Proving the ground-state spin of a six-site cluster with 13 bonds as the repulsion varies

The six sites have one orbital each, and the 13 bonds are 1–2–3–4–5–6, 1–3, 1–4, 1–5, 1–6, 2–4, 2–5, 2–6 and 3–5. The Hamiltonian is H = −t Σ hᵢⱼ + U Σ nᵢ↑nᵢ↓, where hᵢⱼ = Σσ (c†ᵢσ cⱼσ + h.c.) hops along a bond. Here t = 1, so energies are in units of t.

E(S) is the finite model's lowest energy with eight electrons and total spin S. Which spin is lowest at each point of 3 ≤ U ≤ 8?

Lower bounds are rounded down, intervals where the spin is proved are rounded inwards, and those that contain a crossing outwards. Percentages come from the printed intervals.

The one-electron levels are −4.428, −0.376, 1 (three times) and 1.804, so eight free electrons leave an open shell, with four in the three orbitals at 1. Values on a grid prove nothing in between, but each E is a minimum of functions linear in U, and so is concave. It therefore lies above the chord through any two lower bounds, between their points, and below the straight line ⟨H(U)⟩ of any one trial state, whose slope is that state's number of doubly occupied sites. The lower bounds below come from verified Cholesky factorizations (the numbers of multiplets are 105 for S = 1 and 15 for S = 2; 0.08 s in all), and the lines from the lowest state at each point, rounded upwards.

U | E(1) ≥ | line above E(1) | E(2) ≥ | line above E(2) | other spins ≥
3 | 1.0838 | −5.2043 + 2.0961U | 1.1964 | −4.8035 + 2.0001U | 1.1589
4.6 | 4.3994 | −5.051 + 2.0545U | 4.3964 | −4.8035 + 2.0001U | 4.5142
5 | 5.2199 | −5.0219 + 2.0484U | 5.1964 | −4.8035 + 2.0001U | 5.3420
8 | 11.3216 | −4.869 + 2.0239U | 11.1964 | −4.8035 + 2.0001U | 11.4794

Between U = 4.6 and 3, the chord under E(1) minus the line −4.8035 + 2.0001U above E(2) goes from 0.00244 to −0.1130, which gives S = 2 from 4.6 down to 4.567. The points were chosen one at a time, each near the middle of a long stretch that was still open. Using every interval's chords and the lines from its two ends, they decide this much:

point added | proved | share of the range left open
3 and 8 | S = 1 on (3, 4.16); S = 2 on (5.39, 8) | 25%
5 | S = 1 on (3, 4.51); S = 2 on (4.67, 8) | 3.2%
4.6 | S = 1 on (3, 4.539); S = 2 on (4.567, 8) | 0.56%

The triplet and the quintet cross somewhere in 4.539 ≤ U ≤ 4.567. At U = 4.6 their lines' slopes are 2.0545 and 2.0001, so raising U favours the quintet.